The curvature of the energy in N for hard-core bosons on a graph of six sites and nine bonds

The bonds ⟨ij⟩ are 1–2, 1–3, 1–4, 2–3, 2–4, 3–4, 4–5, 4–6, 5–6. N bosons, at most one to a site, have H = Σ [V nᵢnⱼ − t(bᵢ†bⱼ + bⱼ†bᵢ)]. With E(N) the lowest eigenvalue, is G = E(N + 1) + E(N − 1) − 2E(N) positive?
  (a) N = 3; t = 2 on 1–4, 2–4, 3–4, 5–6 and 3 elsewhere; V = 3 on 1–4, 2–4, 3–4, 5–6 and 2 elsewhere
  (b) N = 3; t = 1; V = −4

Bounds are rounded outwards (lower ones down, upper ones up). Percentages come from the rounded numbers as printed.

(a) Take N = 2. No off-diagonal element is positive, so by Perron–Frobenius some ground state is nonnegative and has every symmetry. Up to the site permutations (1 2 3), (1 2) and (5 6), the amplitudes (with their weights) are ψ₁ on 110000 (3), ψ₂ on 100100 (3), ψ₃ on 100010 (6), ψ₄ on 000110 (2), ψ₅ on 000011 (1). The weight w counts the configurations that share an amplitude. H is symmetric for the squared norm Σ wψ², and ⟨H⟩ = Σ wψ(Hψ)/Σ wψ². On the amplitudes, H acts as
  (Hψ)₁ = −4ψ₁ − 4ψ₂
  (Hψ)₂ = −4ψ₁ − 3ψ₂ − 6ψ₃
  (Hψ)₃ = −3ψ₂ − 8ψ₃ − 2ψ₄
  (Hψ)₄ = −6ψ₃ − 3ψ₅
  (Hψ)₅ = −6ψ₄ + 3ψ₅
For any positive ψ, the lowest level is a weighted average of the entry-by-entry ratios Hψ/ψ, as the overlap of ψ with that nonnegative ground state shows. So the least ratio is a lower bound (Barta), while ⟨H⟩ is an upper bound. ψ = (13, 25, 28, 16, 7) gives Hψ = (−152, −295, −331, −189, −75), with ratios of about −11.69, −11.8, −11.82, −11.81, −10.71. The least gives E(2) ≥ −331/28 ≥ −11.8215, and ⟨H⟩ = (−5928 − 22125 − 55608 − 6048 − 525)/(507 + 1875 + 4704 + 512 + 49) ≤ −11.7999.

Take N = 3. The amplitudes (with their weights) are ψ₁ on 111000 (1), ψ₂ on 110100 (3), ψ₃ on 110010 (6), ψ₄ on 100110 (6), ψ₅ on 100011 (3), ψ₆ on 000111 (1). Now
  (Hψ)₁ = 6ψ₁ − 6ψ₂
  (Hψ)₂ = −2ψ₁ + 2ψ₂ − 6ψ₃
  (Hψ)₃ = −3ψ₂ − 6ψ₃ − 4ψ₄
  (Hψ)₄ = −4ψ₃ − 3ψ₄ − 3ψ₅
  (Hψ)₅ = −6ψ₄ − 3ψ₅ − 2ψ₆
  (Hψ)₆ = −6ψ₅ + 7ψ₆
ψ = (7, 19, 37, 29, 25, 9) gives Hψ = (−72, −198, −395, −310, −267, −87), with ratios of about −10.29, −10.42, −10.68, −10.69, −10.68, −9.67. The least gives E(3) ≥ −310/29 ≥ −10.6897, and ⟨H⟩ = (−504 − 11286 − 87690 − 53940 − 20025 − 783)/(49 + 1083 + 8214 + 5046 + 1875 + 81) ≤ −10.6574.

Take N = 4. The amplitudes (with their weights) are ψ₁ on 111100 (1), ψ₂ on 111010 (2), ψ₃ on 110110 (6), ψ₄ on 110011 (3), ψ₅ on 100111 (3). Now
  (Hψ)₁ = 15ψ₁ − 6ψ₂
  (Hψ)₂ = −3ψ₁ + 4ψ₂ − 6ψ₃
  (Hψ)₃ = −2ψ₂ + 2ψ₃ − 3ψ₄
  (Hψ)₄ = −6ψ₃ − ψ₄ − 4ψ₅
  (Hψ)₅ = −4ψ₄ + 4ψ₅
ψ = (4, 12, 17, 35, 15) gives Hψ = (−12, −66, −95, −197, −80), with ratios of about −3, −5.5, −5.59, −5.63, −5.33. The least gives E(4) ≥ −197/35 ≥ −5.6286, and ⟨H⟩ = (−48 − 1584 − 9690 − 20685 − 3600)/(16 + 288 + 1734 + 3675 + 675) ≤ −5.5740.

Hence G ≥ −5.6286 − 11.8215 − 2·(−10.6574) = 3.8647 and G ≤ −5.574 − 11.7999 − 2·(−10.6897) = 4.0055, a range of 3.6% of the uncertified numerical value 3.940. So G > 0, and at any chemical potential μ strictly between 1.1641 and 5.0288, E − μN is lower at N = 3 than at 2 or 4.

(b) Take N = 2. Up to the site permutations (1 2 3), (1 2) and (5 6), the amplitudes (with their weights) are ψ₁ on 110000 (3), ψ₂ on 100100 (3), ψ₃ on 100010 (6), ψ₄ on 000110 (2), ψ₅ on 000011 (1). Now
  (Hψ)₁ = −6ψ₁ − 2ψ₂
  (Hψ)₂ = −2ψ₁ − 6ψ₂ − 2ψ₃
  (Hψ)₃ = −ψ₂ − 3ψ₃ − ψ₄
  (Hψ)₄ = −3ψ₃ − 5ψ₄ − ψ₅
  (Hψ)₅ = −2ψ₄ − 4ψ₅
ψ = (33, 37, 9, 10, 5) gives Hψ = (−272, −306, −74, −82, −40), with ratios of about −8.24, −8.27, −8.22, −8.2, −8. The least gives E(2) ≥ −306/37 ≥ −8.2703, and ⟨H⟩ = (−26928 − 33966 − 3996 − 1640 − 200)/(3267 + 4107 + 486 + 200 + 25) ≤ −8.2535.

Take N = 3. The amplitudes (with their weights) are ψ₁ on 111000 (1), ψ₂ on 110100 (3), ψ₃ on 110010 (6), ψ₄ on 100110 (6), ψ₅ on 100011 (3), ψ₆ on 000111 (1). Now
  (Hψ)₁ = −12ψ₁ − 3ψ₂
  (Hψ)₂ = −ψ₁ − 14ψ₂ − 2ψ₃
  (Hψ)₃ = −ψ₂ − 7ψ₃ − 2ψ₄
  (Hψ)₄ = −2ψ₃ − 11ψ₄ − ψ₅
  (Hψ)₅ = −2ψ₄ − 6ψ₅ − ψ₆
  (Hψ)₆ = −3ψ₅ − 12ψ₆
ψ = (33, 35, 5, 3, 1, 1) gives Hψ = (−501, −533, −76, −44, −13, −15), with ratios of about −15.18, −15.23, −15.2, −14.67, −13, −15. The least gives E(3) ≥ −533/35 ≥ −15.2286, and ⟨H⟩ = (−16533 − 55965 − 2280 − 792 − 39 − 15)/(1089 + 3675 + 150 + 54 + 3 + 1) ≤ −15.2099.

Take N = 4. The amplitudes (with their weights) are ψ₁ on 111100 (1), ψ₂ on 111010 (2), ψ₃ on 110110 (6), ψ₄ on 110011 (3), ψ₅ on 100111 (3). Now
  (Hψ)₁ = −24ψ₁ − 2ψ₂
  (Hψ)₂ = −ψ₁ − 13ψ₂ − 3ψ₃
  (Hψ)₃ = −ψ₂ − 19ψ₃ − ψ₄
  (Hψ)₄ = −2ψ₃ − 10ψ₄ − 2ψ₅
  (Hψ)₅ = −2ψ₄ − 18ψ₅
ψ = (30, 3, 1, 1, 1) gives Hψ = (−726, −72, −23, −14, −20), with ratios −24.2, −24, −23, −14, −20. The least gives E(4) ≥ −121/5 = −24.2, and ⟨H⟩ = (−21780 − 432 − 138 − 42 − 60)/(900 + 18 + 6 + 3 + 3) = −3742/155 ≤ −24.1419.

Hence G ≥ −24.2 − 8.2703 − 2·(−15.2099) = −2.0505 and G ≤ −24.1419 − 8.2535 − 2·(−15.2286) = −1.9382, a range of 5.6% of the numerical value −2.019. So G < 0, and N = 3 minimizes E − μN at no chemical potential μ.